Nine quantum particles joined as a tree with four leaves: bounds from springs

Nine distinguishable particles of mass 1 move in the three-dimensional continuum at zero total momentum. They are bonded along 12, 13, 26, 29, 34, 35, 67, 78, and H = Σpᵢ²/2mᵢ + Σ_bonds v(r), with ħ = 1. Bound the ground-state energy E for v = √r and v = r⁴.

Bounds are rounded outwards (lower ones down, upper ones up), and the constants in their formulas in the safe direction. Percentages come from the printed numbers.

If the kinetic energy is at least Σap², with each p conjugate to its bond, then E is at least the sum of the lowest levels e(a) of ap² + v. The naive split divides each particle's 1/2m equally among its bonds. Any springs kr²/2 on the bonds give a split that wastes nothing: if their ground state has ⟨r²⟩ = (3/2)D on a bond, then a = kD²/2 and p = Σₗ⟨rₗ·r⟩pₗ/⟨r²⟩ (optimized Hall–Post). In the tables D, a and e are rounded down in turn, and sums count each bond of a row. For k = 1 the normal modes' z = ω² solve (z − 1)(z − 3)(z³ − 6z² + 7z − 1)(z³ − 6z² + 9z − 3) = 0, and are 0.166, 0.468, 1, 1.34, 1.65, 3, 3.88, 4.49, so Σω = ΣD ≈ 10.4.
bonds | naive a | D | a
12 | 1/4 + 1/6 = 5/12 | 1.23849 | 0.76692
13 | 1/4 + 1/6 = 5/12 | 1.24506 | 0.77508
26 | 1/6 + 1/4 = 5/12 | 1.24506 | 0.77508
29 | 1/6 + 1/2 = 2/3 | 1.32475 | 0.87748
34, 35 | 1/6 + 1/2 = 2/3 | 1.32797 | 0.88175
67 | 1/4 + 1/4 = 1/2 | 1.28968 | 0.83163
78 | 1/4 + 1/2 = 3/4 | 1.35761 | 0.92155

For v = √r, scaling gives e(a) ≥ 1.83339 a^(1/5). The best springs obey k ∝ 1/D^(3/4), solved by iteration (0.09 s) and rounded.
bond | naive e | e at k = 1 | tuned k | D | a | e
12 | 1.538 | 1.73862 | 1 | 1.24118 | 0.77026 | 1.74013
13 | 1.538 | 1.74230 | 0.99 | 1.25426 | 0.77871 | 1.74393
26 | 1.538 | 1.74230 | 0.99 | 1.25419 | 0.77863 | 1.74389
29 | 1.690 | 1.78608 | 0.93 | 1.37066 | 0.87359 | 1.78449
34 (×2) | 1.690 | 1.78782 | 0.92 | 1.38261 | 0.87934 | 1.78684
67 | 1.596 | 1.76701 | 0.95 | 1.32307 | 0.83149 | 1.76695
78 | 1.730 | 1.80367 | 0.9 | 1.42901 | 0.91893 | 1.80264
Summing over bonds gives E ≥ 13.010 (naive), 14.15562 (k = 1) and 14.15571 (tuned k). Parabolas α + 0.157 kr²/2 that touch v lie above it, so envelope theory gives Σα + (3/2)Σω ≤ 8.983 + 15.130 × √0.157, and E ≤ 14.978. A Gaussian with variances sD has ⟨H⟩ ≤ 3.78237/s + 10.5921 s^(1/4), so E ≤ 14.219 at s = 1.33. Write it as exp(−ρ²/4s). Any function of this hyperradius ρ sees at most −0.630395∇² + 4.82331 √ρ in 24 dimensions, the operator that reproduces those terms, so E ≤ 14.209. On a tree, a product of two-body ground states has no cross terms, so E ≤ 8 e(1) ≤ 14.668, as e(1) ≤ 1.8334.
Thus 14.15571 ≤ E ≤ 14.209. Relative to the best upper bound, the three splits fall short by 8.4%, 0.38% and 0.38%, and the envelope misses by 5.4%. Tuning the springs closes under 1% of the gap left at k = 1.

For v = r⁴, scaling gives e(a) ≥ 3.79967 a^(2/3). The best springs obey k ∝ D, solved by iteration (0.09 s) and rounded.
bond | naive e | e at k = 1 | tuned k | D | a | e
12 | 2.119 | 3.1835 | 0.94 | 1.27619 | 0.76547 | 3.1795
13 | 2.119 | 3.2060 | 0.94 | 1.28174 | 0.77214 | 3.1979
26 | 2.119 | 3.2060 | 0.94 | 1.28186 | 0.77228 | 3.1983
29 | 2.899 | 3.4826 | 0.98 | 1.34000 | 0.87984 | 3.4888
34 (×2) | 2.899 | 3.4938 | 0.99 | 1.33590 | 0.88339 | 3.4982
67 | 2.393 | 3.3602 | 0.97 | 1.30985 | 0.83211 | 3.3614
78 | 3.136 | 3.5982 | 1 | 1.35871 | 0.92304 | 3.6021
Summing over bonds gives E ≥ 20.583 (naive), 27.0241 (k = 1) and 27.0244 (tuned k). Parabolas α + 4.05 kr²/2 that touch v lie below it, so envelope theory gives Σα + (3/2)Σω ≥ −7.702 + 15.295 × √4.05, and E ≥ 23.078. A Gaussian with variances sD has ⟨H⟩ ≤ 3.8239/s + 207.63 s², so E ≤ 27.366 at s = 0.21. Functions of its hyperradius see at most −0.63732∇² + 0.33275 ρ⁴ in 24 dimensions, so E ≤ 27.297. On a tree, a product of two-body ground states has no cross terms, so E ≤ 8 e(1) ≤ 30.398, as e(1) ≤ 3.79968.
Thus 27.0244 ≤ E ≤ 27.297. Relative to the best upper bound, the three splits fall short by 25%, 1.0% and 1.0%, and the envelope misses by 15%. Tuning the springs closes under 1% of the gap left at k = 1.